Proving Temple's hypothesis for ¹A₁ and ³B₂ in He₂H³⁺ (isosceles triangle with apex angle 45°, R = 1.25 bohr)

Two electrons move in the continuum around fixed nuclei: He(1) and He(2) are each a distance R from H, at an angle of 45°, where R = 1.25. In atomic units Ĥ = h₁ + h₂ + 1/r₁₂, with h = −∇²/2 − 2/r_He(1) − 1/r_H − 2/r_He(2). Energies omit the nuclear repulsion, 4/0.9567 + 2·2/1.25 ≈ 7.381. The point group is C2v, with He(1) at (0, 0.48, −0.23), H at (0, 0, 0.92) and He(2) at (0, −0.48, −0.23). In each of the sectors ¹A₁ (totally symmetric) and ³B₂ (transforming like y), the levels are E₀ ≤ E₁ ≤ …, with each multiplet counted once. How much repulsion must a bound on E₁ keep for Temple's inequality to bound E₀?

Bounds are rounded outwards (lower ones and ρ down, upper ones up). Gaps and widths come from the printed numbers, and the gaps are rounded up.

For a normalized ψ of K symmetrized correlated Gaussians, λ = ⟨Ĥ⟩ is an upper bound and r = (Ĥ − λ)ψ is the residual. If λ < ρ ≤ E₁, then (Ĥ − E₀)(Ĥ − ρ) ≥ 0, which gives Temple's E₀ ≥ λ − ‖r‖²/(ρ − λ). Even with half its kinetic energy, h is certified to stay above −7.5. So with T the electrons' kinetic energy and any s > 0, Ĥ + c ≥ (T + s)/2 for c = 15 + s/2. Dividing the product by Ĥ + c discounts the residual's short wavelengths, and gives the weighted bound E₀ ≥ λ − μ(ρ + c)/(ρ − λ) for a certified μ ≥ 2⟨r|(T + s)⁻¹|r⟩. Both norms are rounded up far enough to cover the rounding of λ.

The states of h below −0.58 are counted by the eigenvalues above 1 of its Birman–Schwinger kernel. Expanding that in 1950 Sturmians, with a bound on the rest, shows that eigenvalue number 31 is at most 0.951, so there are only 30: 13×a₁ + 7×b₂ + 7×b₁ + 3×a₂. Gaussian orbitals |i⟩ approximate those, and 3×a₁ + 2×b₂ + 2×b₁ + a₂ more, marked °, allow for correlation. Bounds on their residuals prove h ≥ Σ eᵢ|i⟩⟨i| − 0.58(1 − P), where P projects on all 38. These are the main ones used below, with their radius about the centre of charge, their mean inverse distance from each kind of centre (which shows where they sit) and their e:

orbital | √⟨r²⟩ | ⟨1/r_He(1)⟩ | ⟨1/r_H⟩ | e
1a₁ | 0.768 | 1.73 | 0.90 | −5.361
1b₂ | 1.06 | 1.51 | 0.75 | −3.375
2a₁ | 1.30 | 0.87 | 1.39 | −2.841
3a₁ | 2.0 | 0.70 | 0.52 | −1.971
2b₂ | 2.3 | 0.61 | 0.59 | −1.496
4a₁ | 2.1 | 0.61 | 0.63 | −1.483
3b₂ | 2.6 | 0.54 | 0.43 | −1.357
6a₁ | 3.0 | 0.44 | 0.54 | −1.272
4b₂ | 4.5 | 0.33 | 0.33 | −0.824
12a₁ | 5.3 | 0.26 | 0.30 | −0.728
8b₂° | 2.3 | 1.11 | 0.80 | −0.293
9b₂° | 2.2 | 1.52 | 0.62 | −0.123

Without repulsion a configuration has its bare energy, the sum of its e. A state with an electron outside P is only known to lie above −5.361 − 0.58 = −5.941, a ceiling on every bound from these orbitals. Bazley's projection restores part of the repulsion: by Cauchy–Schwarz, 1/r₁₂ is at least the operator that is (Q r₁₂ Q)⁻¹ on a set Q of configurations and 0 elsewhere, so that replacement lowers every level. A bound is set either by an eigenvalue of the matrix inside Q or by something left outside. Q starts from the lowest two configurations. Each later step adds the lowest one outside if that holds the bound down, and otherwise the one that gains most at that step. The first few give a certificate: with their bare energies D on a diagonal and a rounded matrix M ≥ Q r₁₂ Q, completing squares in D + M⁻¹ − x leaves as many negative ones as there are eigenvalues below x. That is done with the exact M⁻¹ and shown rounded, without terms under 0.0005, and rounding M and x can leave it a little below the table's row for the same configurations. The conclusions use each table's last row, and not these short certificates. Each table also shows how far below λ the two bounds on E₀ fall with that ρ, rounded up.

¹A₁ has 16·17/2 (a₁⊗a₁) + 9·10/2 (b₂⊗b₂) + 9·10/2 (b₁⊗b₁) + 4·5/2 (a₂⊗a₂) = 236 configurations. With K = 256 (50 s), λ = −9.46302015, ‖r‖² = 0.0860, s = 2, c = 16 and μ = 1.48×10⁻⁶.

added to Q | its bare energy | ρ set by | ρ | ρ − λ | Temple gap | weighted gap
nothing |  | 1a₁ 2a₁ | −8.202 | 1.26102015 | 0.0682 | 0.00000916
(1a₁)² | −5.361 − 5.361 = −10.722 | 1a₁ 2a₁ | −8.202 | 1.26102015 | 0.0682 | 0.00000916
1a₁ 2a₁ | −5.361 − 2.841 = −8.202 | Q's matrix | −7.446 | 2.01702015 | 0.0427 | 0.00000628
1a₁ 6a₁ | −5.361 − 1.272 = −6.633 | Q's matrix | −7.427 | 2.03602015 | 0.0423 | 0.00000624
1a₁ 12a₁ | −5.361 − 0.728 = −6.089 | Q's matrix | −7.422 | 2.04102015 | 0.0422 | 0.00000623
(2a₁)² | −2.841 − 2.841 = −5.682 | Q's matrix | −7.417 | 2.04602015 | 0.0421 | 0.00000621
2a₁ 4a₁ | −2.841 − 1.483 = −4.324 | Q's matrix | −7.413 | 2.05002015 | 0.0420 | 0.00000620
all 236 |  | Q's matrix | −7.373 | 2.09002015 | 0.0412 | 0.00000611

Dropping the repulsion already gives ρ > λ. For the first three, with x = −7.428:

rows of M | rows of M⁻¹, to four decimals | diagonal of D + M⁻¹ − x
0.970  −0.093  −0.031 | 1.0391  0.0780  0.0208 | −2.2549
−0.093  1.336  −0.364 | 0.0780  0.7807  0.0984 | 0.0067
−0.031  −0.364  2.913 | 0.0208  0.0984  0.3558 | 1.1508

The quadratic form is about −2.255(v₁ − 0.035v₂ − 0.009v₃)² + 1.151(v₃ + 0.086v₂)² + 0.0009v₂². Outside Q nothing is below 1a₁ 3a₁ at −7.332, so E₁ ≥ −7.428, against the table's −7.427.

³B₂ has 16·9 (a₁⊗b₂) + 9·4 (b₁⊗a₂) = 180 configurations. With K = 256 (50 s), λ = −7.9241706, ‖r‖² = 0.0874, s = 5, c = 17.5 and μ = 2.52×10⁻⁶.

added to Q | its bare energy | ρ set by | ρ | ρ − λ | Temple gap | weighted gap
nothing |  | 1a₁ 2b₂ | −6.857 | 1.0671706 | 0.0819 | 0.0000252
1a₁ 1b₂ | −5.361 − 3.375 = −8.736 | 1a₁ 2b₂ | −6.857 | 1.0671706 | 0.0819 | 0.0000252
1a₁ 2b₂ | −5.361 − 1.496 = −6.857 | 1a₁ 3b₂ | −6.718 | 1.2061706 | 0.0725 | 0.0000226
1a₁ 3b₂ | −5.361 − 1.357 = −6.718 | Q's matrix | −6.423 | 1.5011706 | 0.0583 | 0.0000186
1a₁ 4b₂ | −5.361 − 0.824 = −6.185 | Q's matrix | −6.414 | 1.5101706 | 0.0579 | 0.0000185
1a₁ 8b₂° | −5.361 − 0.293 = −5.654 | Q's matrix | −6.407 | 1.5171706 | 0.0577 | 0.0000185
1a₁ 9b₂° | −5.361 − 0.123 = −5.484 | Q's matrix | −6.401 | 1.5231706 | 0.0574 | 0.0000184
all 180 |  | Q's matrix | −6.390 | 1.5341706 | 0.0570 | 0.0000183

Dropping the repulsion already gives ρ > λ. For the first three, with x = −6.424:

rows of M | rows of M⁻¹, to four decimals | diagonal of D + M⁻¹ − x
1.384  −0.185  0.157 | 0.7348  0.0553  −0.0427 | −1.5772
−0.185  2.312  −0.191 | 0.0553  0.4395  0.0306 | 0.0065
0.157  −0.191  2.456 | −0.0427  0.0306  0.4123 | 0.1183

The quadratic form is about −1.577(v₁ − 0.035v₂ + 0.027v₃)² + 0.119(v₃ + 0.244v₂)² + 0.0013v₂². Outside Q nothing is below 1b₂ 2a₁ at −6.216, so E₁ ≥ −6.424, against the table's −6.423.

Below, E₀ is enclosed by λ and the smallest gap. Separate Ritz calculations bound E₁ from above. The width of E₀'s enclosure is given relative to the ionization energy (the ion's ground energy, from a separate trial function, less this level's upper bound: −5.359 + 9.463 = 4.104 for ¹A₁, −5.359 + 7.924 = 2.565 for ³B₂).

sector | leading configurations of E₀ → E₁ (uncertified) | E₀ | width | E₁ | E₁ − E₀
¹A₁ | (1a₁)² (98%) → 1a₁ 2a₁ (95%) | [−9.46302626, −9.46302015] | 0.00015% | [−7.373, −7.307] | [2.090, 2.157]
³B₂ | 1a₁ 1b₂ (99%) → 1a₁ 2b₂ (88%) | [−7.9241889, −7.9241706] | 0.00071% | [−6.39, −6.373] | [1.534, 1.552]

The second Ritz value of ψ's Gaussians, −7.299 in ¹A₁ and −6.348 in ³B₂, is above E₁ and would be a false ρ. The lowest triplet is ³B₂, as the same methods give ³A₁ ≥ −7.509, ³B₁ ≥ −7.058 and ³A₂ ≥ −6.245.